11 repelling beads joined by 13 springs into two beads bridged by strands of 2, 3, 3 and 5 springs

Classical beads a to k move in a plane. Each of the springs ab, ae, bc, bg, bk, cd, de, df, dh, fg, hi, ij, jk has the energy r²/2, and each of the 55 pairs of beads adds −ln r, r being their distance. Springs can cross. Enclose the lowest energy E₀.

Bounds are rounded outwards (lower ones down, upper ones up), the best c down, and energies in other dimensions up. Unless stated otherwise, gaps come from the printed bounds.

For any w > 0, −ln r ≥ m(w) − wr²/2 with m = (1 + ln w)/2, and equality at w = 1/r². Giving each pair a weight w leaves Σ m(w) plus a quadratic form in the positions, with the matrix Ω = L − L(w), where L is the springs' graph Laplacian and L(w) that of the weights. So Ω ⪰ 0 proves E₀ ≥ Σ m(w).

Equal weights. The degrees are 2, 4, 2, 4, 2, 2, 2, 2, 2, 2, 2, and det(λ − L) = λ(λ − 1)²(λ − 3)(λ³ − 11λ² + 38λ − 41)(λ⁴ − 10λ³ + 31λ² − 35λ + 11). Its lowest nonzero root, 0.5057, must cover the eigenvalue 11w of L(w), so w = 0.04597 (rounded down) and E₀ ≥ −57.20.

Paths. There are 13, 21, 17, 4 pairs at graph distances D = 1, 2, 3, 4. Try w = c/D². By Cauchy–Schwarz a pair's r² is at most D times the sum of r² along a shortest path, so it loads each spring there by c/D, shared equally among such paths. The loads, divided by c, are
bk dh: 1 + 4/2 + 7/3 + 2/4 = 5.8333
ab bg de df: 1 + 4/2 + 3/3 + 1/4 = 4.25
hi jk: 1 + 2/2 + 5/3 + 2/4 = 4.1667
bc cd: 1 + 4/2 + 3/3 = 4
ij: 1 + 2/2 + 3/3 + 2/4 = 3.5
ae fg: 1 + 2/2 + 3/3 + 1/4 = 3.25
Loads up to 1 keep Ω ⪰ 0, so c ≈ 0.1714. The unrounded c gives m ≈ −0.3818, −1.0749, −1.4804, −1.7681 and E₀ ≥ −59.78. Testing Ω directly allows c = 0.2648, for −47.82.

Free weights. E is convex in the Gram matrix of the beads, so its minimum in 10 dimensions is easy to find, and its unrounded distances give the best w, here rounded down.
pairs | D | r | w | m | r in 2D
ab bg de df | 1 | 2.137 | 0.218 | −0.2616 | 1.81–2.69
ae fg | 1 | 1.615 | 0.383 | 0.0201 | 1.38
bc cd | 1 | 1.578 | 0.401 | 0.0431 | 1.27
bk dh | 1 | 2.738 | 0.133 | −0.5087 | 2.80
hi jk | 1 | 2.057 | 0.236 | −0.2220 | 2.05
ij | 1 | 1.753 | 0.325 | −0.0620 | 1.71
ac ce cf cg | 2 | 2.485 | 0.161 | −0.4132 | 2.29–2.88
ad be bf dg | 2 | 2.974 | 0.113 | −0.5902 | 1.83–3.71
ag ef | 2 | 3.143 | 0.101 | −0.6463 | 2.96
ak eh fh gk | 2 | 4.424 | 0.051 | −0.9880 | 4.31–5.20
bd | 2 | 2.647 | 0.142 | −0.4760 | 2.43
bj di | 2 | 4.530 | 0.0487 | −1.0110 | 4.60
ch ck | 2 | 3.423 | 0.0853 | −0.7308 | 2.96
hj ik | 2 | 3.267 | 0.0936 | −0.6844 | 3.19
af eg | 3 | 3.534 | 0.08 | −0.7629 | 1.59–4.32
ah ek fk gh | 3 | 5.051 | 0.0391 | −1.1208 | 4.63–5.81
aj ei fi gj | 3 | 6.028 | 0.0275 | −1.2968 | 6.27–6.58
bh dk | 3 | 4.150 | 0.058 | −0.9237 | 4.04
bi dj | 3 | 5.016 | 0.0397 | −1.1132 | 5.03
ci cj | 3 | 4.737 | 0.0445 | −1.0561 | 4.30
hk | 3 | 3.675 | 0.074 | −0.8018 | 3.51
ai ej fj gi | 4 | 6.259 | 0.0255 | −1.3345 | 6.37–6.83
Ω has the diagonal 0.801, 2.516, 0.294, 2.516, 0.801, 0.801, 0.801, 1.14, 1.107, 1.107, 1.14, and exact elimination finds only the positive pivots 0.801, 1.75, 0.151, 0.396, 0.01, 0.496, 0.009, 0.207, 0.01, 0.008. So E₀ ≥ −40.56. Weights of 14 digits (<0.01 s) give −40.50, and with the best of 150 descents in 2D,
−40.50 ≤ E₀ ≤ −38.93.

Relative to the spring energy, which the virial theorem fixes at 27.5, the gap is 66% with equal weights, 76% with paths, 32% with the best c and 5.7% with free weights. The relaxed optimum spans 4 dimensions (numerically), with Σx² = 54.4, 14.4, 9.88, 1.16 along its principal axes. The trial has Σx² = 62.0, 21.1. Of the gap, from unrounded values, 4.4% is the quadratic form Ω, and the tangents lose 95.6%, led by the rows of ad (29.5%), af (28.5%) and ab (11.0%). The best energies found in 1D (−26.23) and in 3D (−40.42) obey the same bound.